Conditions for an energy difference from 2-RDM bounds: 8 electrons in 7 orbitals of molecular silicon dioxide

Molecular silicon dioxide (O₂Si, SMILES O=[Si]=O, with its heavy atoms numbered from the left). It lies along z. Bond lengths in Å: O1–Si, Si–O3 1.49. We keep 8 electrons in 7 localized RHF/cc-pVDZ orbitals, and freeze the other 22. Filled in the mean field: 1 = σ(O1–Si), 2 = πx(O1–Si), 3 = πy(O1–Si), 4 = πy(Si–O3). Empty: 5 = πx*(O1–Si–O3), 6 = πy*(O1–Si–O3), 7 = σ*(O1–Si).

H = Σ h_pq E_pq + ½ Σ (pq|rs)(E_pq E_rs − δ_qr E_ps), where E_pq = a_p†a_q + b_p†b_q, and a and b annihilate up and down electrons. Our bounds are for this finite model, defined by these rounded integrals, with h_pq = h_qp, (pq|rs) = (qp|rs) = (rs|pq) and all others zero. Repulsion integrals under 2 were replaced by their mean field. All energies are in millihartree.
h11 = −4718, h22 = −3905, h33 = −3906, h44 = −2417, h55 = −2551, h66 = −2526, h77 = −3005, h17 = −627, h25 = −470, h34 = 31, h36 = −471, h46 = 64
(11|11) = 810, (11|22) = 631, (11|33) = 631, (11|44) = 226, (11|55) = 380, (11|66) = 380, (11|77) = 579, (22|22) = 653, (22|33) = 592, (22|44) = 196, (22|55) = 354, (22|66) = 335, (22|77) = 489, (33|33) = 653, (33|44) = 198, (33|55) = 335, (33|66) = 354, (33|77) = 489, (44|44) = 653, (44|55) = 335, (44|66) = 354, (44|77) = 243, (55|55) = 367, (55|66) = 335, (55|77) = 351, (66|66) = 367, (66|77) = 351, (77|77) = 468
(12|12) = 83, (13|13) = 83, (15|15) = 16, (16|16) = 16, (17|17) = 130, (23|23) = 30, (25|25) = 71, (26|26) = 7, (27|27) = 30, (34|34) = 2, (35|35) = 7, (36|36) = 71, (37|37) = 30, (45|45) = 7, (46|46) = 71, (47|47) = 3, (56|56) = 16, (57|57) = 35, (67|67) = 35
(11|17) = 158, (11|25) = 93, (11|34) = −7, (11|36) = 93, (11|46) = −38, (22|17) = 134, (22|25) = 131, (22|34) = −10, (22|36) = 114, (22|46) = −31, (33|17) = 134, (33|25) = 114, (33|34) = −11, (33|36) = 131, (33|46) = −34, (44|17) = −23, (44|25) = −31, (44|34) = −11, (44|36) = −34, (44|46) = 131, (55|17) = 4, (55|36) = 4, (55|46) = 4, (66|17) = 4, (66|25) = 4, (77|17) = 85, (77|25) = 52, (77|34) = −2, (77|36) = 52, (77|46) = −28
(12|15) = 6, (12|27) = 12, (12|57) = 38, (13|16) = 6, (13|37) = 12, (13|47) = −5, (13|67) = 38, (14|16) = −3, (14|37) = −3, (14|67) = 3, (15|27) = 20, (15|57) = −10, (16|37) = 20, (16|47) = 2, (16|67) = −10, (17|25) = 73, (17|34) = −9, (17|36) = 73, (23|26) = 8, (23|35) = 8, (23|45) = −2, (23|56) = 10, (25|34) = −6, (25|36) = 58, (25|46) = −4, (26|35) = 7, (26|56) = −3, (27|57) = −8, (34|36) = −8, (34|46) = −8, (35|56) = −3, (36|46) = −2, (37|47) = 2, (37|67) = −8, (45|56) = −3, (47|67) = −5

Let Δ be the energy of the lowest doublet with 9 electrons less that of the lowest singlet with 8, which is the energy of attaching an electron within these orbitals. The difference of two lower bounds only estimates Δ. A rigorous window takes each lower bound against the other state's upper bound, so its width is the sum of the two gaps. Which conditions narrow it? The variational 2-RDM (two-electron reduced density matrix) lower bound, or bootstrap, is a semidefinite program. Its unknowns are the one- and two-body moments (expectation values), and it minimizes ⟨H⟩ under conditions that the true state meets. The moments that it finds, the minimizer, need not be those of any state. They can be taken real, and averaged over spin rotations and the changes of orbitals' signs that leave H unchanged. For an open shell, averaging over rotations makes the program smaller but the bound weaker. We start with the sum rules ⟨N⟩ = 8, ⟨E_pq N⟩ = 8⟨E_pq⟩ and ⟨S²⟩ = 0 for the singlet, or ⟨N⟩ = 9, ⟨E_pq N⟩ = 9⟨E_pq⟩ and ⟨S²⟩ = ¾ for the doublet, and with ⟨O†O⟩ ≥ 0 for every O that removes two electrons (the P condition), adds two (Q) or moves one (G). At each step we try further conditions, going on to larger ones, up to a limit, if none gains much. We shortlist them by their results, and from that list keep for both states the cheapest that narrows the window at least nine tenths as much as the best. Where a cost differs between the states we give the larger.

For orbital 1, say, α1 = a1†a1, β1 = b1†b1, α1′ = 1 − α1, n1 = E11, m1 = 2 − n1, q1 = n1 − 1, S1 is its spin, and s1 and d1 project on single and double occupation. Numbers are computed in floating point unless they are called proved. Proved bounds are rounded outwards. Unproved energies and gains can be off by 1 in their last digit, as we round them so that they add up. Working uses the printed numbers, an expectation value given without working uses the unrounded moments, and a 0 may be a small number rounded.

The upper bounds come from trial states. Their main configurations are given as the number of electrons in each orbital, with their weights rounded down.
With 8 electrons, the lowest singlet eigenvector is at −17673.878, with 2222000 95.8%, 2112110 0.86%, 1122101 0.46%, 1212011 0.45%, 2220020 0.43%, 2022200 0.39%.
With 9 electrons, the lowest doublet eigenvector is at −17507.010, with 2222100 96.5%, 1212111 0.54%, 2112210 0.48%, 2220120 0.47%, 2202120 0.44%, 2212110 0.43%.
They put Δ at 166.868.

Step 1. P, Q and G leave gaps of 6.918 and 6.978. So the difference of the two lower bounds has an error of −0.060, and the window on Δ has width 13.896.

We look at the singlet. We show a few of the moments, rounded, in units of 10⁻⁴. We mostly pick ones that differ a lot from the trial state's, or that a test below depends on.
moment | meaning | trial state | minimizer
m4 | holes in πy(Si–O3) | 106 | 240
m2m4 | holes in πx(O1–Si) times holes in πy(Si–O3) | 10 | 281
m3m4 | holes in πy(O1–Si) times holes in πy(Si–O3) | 2 | 233
m4n5 | holes in πy(Si–O3) times electrons in πx*(O1–Si–O3) | 12 | 440
m4n6 | holes in πy(Si–O3) times electrons in πy*(O1–Si–O3) | 199 | 456
E64² | a pair from πy(Si–O3) to πy*(O1–Si–O3) | −1330 | −2010
E52E63 | electrons from πx(O1–Si) to πx*(O1–Si–O3) and from πy(O1–Si) to πy*(O1–Si–O3) | −1785 | −2087
Against the trial state, the minimizer changes the terms of H that move no electrons by +5.57. Among the others, it saves most on moving a pair from πy(Si–O3) to πy*(O1–Si–O3) (−4.83), then two electrons from πx(O1–Si) and πy(O1–Si) to πx*(O1–Si–O3) and πy*(O1–Si–O3) (−3.60), then a pair from σ(O1–Si) to σ*(O1–Si) (−2.42).
With K = n5 + n6 + n7 electrons excited, ⟨K(K − 1)⟩/⟨K⟩ would be 1 for double excitations alone. It is 1.00 in the trial state and 2.16 in the minimizer, whose excitations come in larger bunches.

To find the numbered tests, we scan thousands of simple inequalities at the minimizer, and pick a few that it breaks, favouring short ones with a large estimated gain.

(1) X = α5 + α6 − α4′ takes integer values, so X(X − 1) ≥ 0.
⟨½X(X − 1)⟩ = ⟨α4′ − α4′α5 − α4′α6 + α5α6⟩ = 120 − 110 − 119 + 81 = −28, which is impossible. The trial state gives 20.7.

We look at the doublet.
moment | meaning | trial state | minimizer
d7 | σ*(O1–Si) doubly occupied | 44 | 101
q5 | excess electrons in πx*(O1–Si–O3) | 83 | −870
s5 | πx*(O1–Si–O3) singly occupied | 9911 | 8874
S3·S7 | spin correlation of πy(O1–Si) and σ*(O1–Si) | 13 | 19
E52E63 | electrons from πx(O1–Si) to πx*(O1–Si–O3) and from πy(O1–Si) to πy*(O1–Si–O3) | −956 | −1373
Against the trial state, the minimizer changes the terms of H that move no electrons by +7.34. Among the others, it saves most on moving two electrons from πx(O1–Si) and πy(O1–Si) to πx*(O1–Si–O3) and πy*(O1–Si–O3) (−4.76), then a pair from σ(O1–Si) to σ*(O1–Si) (−2.93), then an electron from πx(O1–Si) to πx*(O1–Si–O3) (−2.06).

(2) W = 2 S1·S7 − S3·S7 vanishes unless σ*(O1–Si) has an unpaired electron. If only orbital 1 has one too, W ≥ −3/2, and if only 3 has, W ≥ −¼. If both have, W is ¼ in the quartet and −¼ ± ½√7 in the doublets. So, rounding down, W ≥ −(13/8) s7.
⟨(13/8) s7 + 2 S1·S7 − S3·S7⟩ = (13/8)(25) + 2(−29) − 19 ≈ −36, which is impossible. The trial state gives 24.6. Mixing in 36/60.6 ≈ 59% of the trial state would repair it, so alone it can close at most that much of the gap.

(3) The spin of σ*(O1–Si) can't pair fully with σ(O1–Si) and πy*(O1–Si–O3) at once. They have spin j ≤ 1, and its product with a spin ½ is at least −(j + 1)/2. So S7·(S1 + S6) ≥ −s7.
⟨s7 + S1·S7 + S6·S7⟩ = 25 + (−29) + (−28) = −32, which is impossible. The trial state gives 14.3.

Erdahl's T1 condition is ⟨O†O + OO†⟩ ≥ 0 for any sum O of products of three annihilators. The three-body terms cancel. T2 is like T1, but for products of a creator followed by two annihilators. Braces limit O to some orbitals. Three sets in braces give the orbitals for each of O's three factors. Doublet or quartet limits O to that spin. We can ask that a few orbitals have a positive reduced density matrix, with only the electron numbers and spins that the other orbitals can complete. Its higher moments are new unknowns, shared with any other condition on those orbitals.
A condition's cost is its number of Lagrange multipliers: one for an equation or inequality, and r(r + 1)/2 for each spin block with r rows, which makes 3724 for P, Q and G. Its gain is the rise in the bound when we add it and solve again.
To search for good orbitals for a type of condition, we estimate the gains of many choices for one state, solve with up to three of the most promising, and list the best for that state. Other candidates may just take the orbitals of a numbered test. In all we solve with 27 conditions, and list 12. From a long list like this one we also drop some at random, but never the best of all for that state.
condition | cost | singlet's gain | doublet's gain | error | width
(2) alone | 1 | 0.010 | 0.095 | +0.025 | 13.791
(1) for every choice of orbitals | 35 | 0.715 | 0.115 | −0.660 | 13.066
density matrix of {4,5,6} | 105 | 3.221 | 0.941 | −2.340 | 9.734
density matrix of {1,3,7} | 105 | 0.081 | 0.267 | +0.126 | 13.548
density matrix of {1,6,7} | 105 | 0.031 | 0.159 | +0.068 | 13.706
(3) for every choice of orbitals | 105 | 0.005 | 0.100 | +0.035 | 13.791
quartet T2 on {6,7}†{1,4,6,7}{3,4,6,7} | 210 | 0.444 | 0.218 | −0.286 | 13.234
T1 on {1,3,6,7} | 220 | 0.191 | 0.222 | −0.029 | 13.483
quartet T2 on {1,3,6,7} | 300 | 0.571 | 0.417 | −0.214 | 12.908
T1 on {6,7}{1,6,7}{2,3,5,7} | 490 | 0.348 | 0.270 | −0.138 | 13.278
density matrix of {1,3,6,7} | 902 | 1.524 | 1.978 | +0.394 | 10.394
T2 on {2,3,5,6,7}†{2,7}{1,2,3,7} | 2155 | 0.361 | 0.595 | +0.174 | 12.940
We keep the density matrix of {4,5,6}, and the gaps become 3.697 and 6.037. The window is narrower, but the two errors cancel less well than before.

Step 2. The doublet has the larger gap.
moment | meaning | trial state | minimizer
d7 | σ*(O1–Si) doubly occupied | 44 | 102
q5 | excess electrons in πx*(O1–Si–O3) | 83 | −1115
s5 | πx*(O1–Si–O3) singly occupied | 9911 | 8783
m3n7 | holes in πy(O1–Si) times electrons in σ*(O1–Si) | 86 | 229
E52E63 | electrons from πx(O1–Si) to πx*(O1–Si–O3) and from πy(O1–Si) to πy*(O1–Si–O3) | −956 | −1360

The negative eigenvalues of the whole T1 matrix, over spin orbitals, add up to −669 in those units, with most weight on products of the orbitals 137 (16%), 356 (12%), 256 (11%) and 255 (8%). Those of T2 add up to −3676, led by 5†37 (4%), 7†17 (4%), 6†37 (3%) and 7†67 (3%).

(4) X = α1′ + α2′ + α3′ − α7 takes integer values, so X(X − 1) ≥ 0.
⟨½X(X − 1)⟩ = ⟨α7 + α1′α2′ + α1′α3′ − α1′α7 + α2′α3′ − α2′α7 − α3′α7⟩ = 113 + 1 + 3 − 78 + 25 − 41 − 51 = −28, which is impossible. The trial state gives 13.

(5) The spin of σ(O1–Si) can couple to σ*(O1–Si) only while that holds one electron, and S1·S7 is −¾ in a singlet and ¼ in a triplet. So S1·S7 ≥ −¾ s7.
⟨¾ s7 + S1·S7⟩ = ¾(23) + (−28) = −10.75, which is impossible. The trial state gives 13.3. So alone it can close at most 10.75/24.05 ≈ 45% of the gap.

We solve with 9 conditions, and list 7.
condition | cost | singlet's gain | doublet's gain | error | width
(5) alone | 1 | 0.013 | 0.041 | −2.312 | 9.680
quartet T2 on {1,3,4,6,7}†{1,6,7}{3,6,7} | 465 | 0.322 | 0.435 | −2.227 | 8.977
density matrix of {1,3,6,7} | 902 | 0.955 | 1.792 | −1.503 | 6.987
density matrix of {1,2,3,7} | 902 | 0.520 | 0.869 | −1.991 | 8.345
quartet T2 on {1,3,4,6,7} | 1275 | 0.939 | 0.483 | −2.796 | 8.312
T1 on {5,7}{1,2,5,7}{1,2,3,4,6,7} | 1675 | 0.322 | 0.381 | −2.281 | 9.031
T2 on {1,3,5,6,7}†{6,7}{1,3,7} | 1865 | 0.380 | 0.716 | −2.004 | 8.638
We keep the density matrix of {1,3,6,7}, and the gaps become 2.742 and 4.245.

Step 3. The doublet has the larger gap.
moment | meaning | trial state | minimizer
q5 | excess electrons in πx*(O1–Si–O3) | 83 | −1205
s5 | πx*(O1–Si–O3) singly occupied | 9911 | 8621
q5n7 | excess electrons in πx*(O1–Si–O3) times electrons in σ*(O1–Si) | 25 | 130
S1·S5 | spin correlation of σ(O1–Si) and πx*(O1–Si–O3) | 0 | 28
E52² | a pair from πx(O1–Si) to πx*(O1–Si–O3) | 0 | −370

(6) This tests the spins and occupations of σ(O1–Si), πx*(O1–Si–O3) and σ*(O1–Si) with the T2 operators u = a5†a1a7, v = b5†b1a7 and w = b5†a1b7, writing (u,v) for ⟨u†v + vu†⟩.
(u,u) = ⟨α1α5′α7 + α1′α5α7′⟩ = ⟨α7 + α1′α5 − α1′α7 − α5α7⟩ = 114 + 32 − 75 − 83 = −12, which is already impossible
(v,v) = ⟨β1β5′α7 + β1′β5α7′⟩ = ⟨α7 + β1′β5 − β1′α7 − β5α7⟩ = 114 + 32 − 45 − 96 = 5
(w,w) = ⟨α1β5′β7 + α1′β5β7′⟩ = ⟨β7 + α1′β5 − α1′β7 − β5β7⟩ = 114 + 51 − 45 − 83 = 37
(u,v) = ⟨a1†b5†b1a5⟩ = −19
(u,w) = ⟨a5†b7†b5a7⟩ = 13
(v,w) = ⟨−a1†b7†b1a7⟩ = −30
For O = 3u + 2v + w, (O,O) = 9(−12) + 4(5) + 37 + 12(−19) + 6(13) + 4(−30) = −321, which is impossible. The trial state gives 226.

(7) X = α1′ + α5 − α7 takes integer values, so X(X − 1) ≥ 0.
⟨½X(X − 1)⟩ = ⟨α7 + α1′α5 − α1′α7 − α5α7⟩ = 114 + 32 − 75 − 83 = −12, which is impossible. The trial state gives 13.4.

T2′ extends T2 by letting each of its two squares add its own single annihilators, on any of the same orbitals, to O.
We solve with 25 conditions, and list 11.
condition | cost | singlet's gain | doublet's gain | error | width
density matrix of {1,5,7} | 105 | 0.001 | 0.194 | −1.310 | 6.792
(7) for every choice of orbitals | 105 | 0.008 | 0.041 | −1.470 | 6.938
T1 on {2,3,5,6} | 220 | 0.005 | 0.095 | −1.413 | 6.887
quartet T2 on {2,3,5,6} | 300 | 0.001 | 0.057 | −1.447 | 6.929
T2 on {1,5,7} | 423 | 0.000 | 0.170 | −1.333 | 6.817
T1 on {2,3,5}{3,4,5,6}{3,4,5,6} | 650 | 0.484 | 0.134 | −1.853 | 6.369
density matrices of {1,2,5,7} and {1,3,5,7} | 1804 | 0.713 | 1.099 | −1.117 | 5.175
T1 on {1,4,7}{3,5,6}{2,3,4,5,6} | 2130 | 0.617 | 0.050 | −2.070 | 6.320
T2′ on {1,2,5,7}†{1,2,7}{1,2,5,7} | 2646 | 0.303 | 0.445 | −1.361 | 6.239
T1 on {1,2,3,5,6,7} | 2695 | 0.167 | 0.258 | −1.412 | 6.562
quartet T2 on {1,2,3,4,5,6} | 4095 | 0.429 | 0.382 | −1.550 | 6.176
We keep the density matrices of {1,2,5,7} and {1,3,5,7}, and the gaps become 2.029 and 3.146.

In one more step we find no promising test that differs much from the earlier ones. We solve with 10 conditions, but the one that we would keep narrows the window by only 14%. We stop without it.

For comparison, P, Q and G would leave 2.158 and 6.003 with all of T1 at a cost of 6958, or 0.166 and 0.339 with all of T2′ at a cost of 74781.

For the member of the multiplet with Sz = S, which S₊ annihilates, instead of the average over rotations, P, Q and G alone would cost 10675 and leave an energy gap of 4.575 for the doublet.

For the conditions that we kept, the Lagrange multipliers write H as a constant plus terms with nonnegative expectation values (a sum-of-squares certificate, too long to print). Rounding them and the trial states, checking in exact arithmetic and rounding the result outwards proves −17675.908 ≤ E(singlet) ≤ −17673.878 and −17510.157 ≤ E(doublet) ≤ −17507.010.
So 163.721 ≤ Δ ≤ 168.898.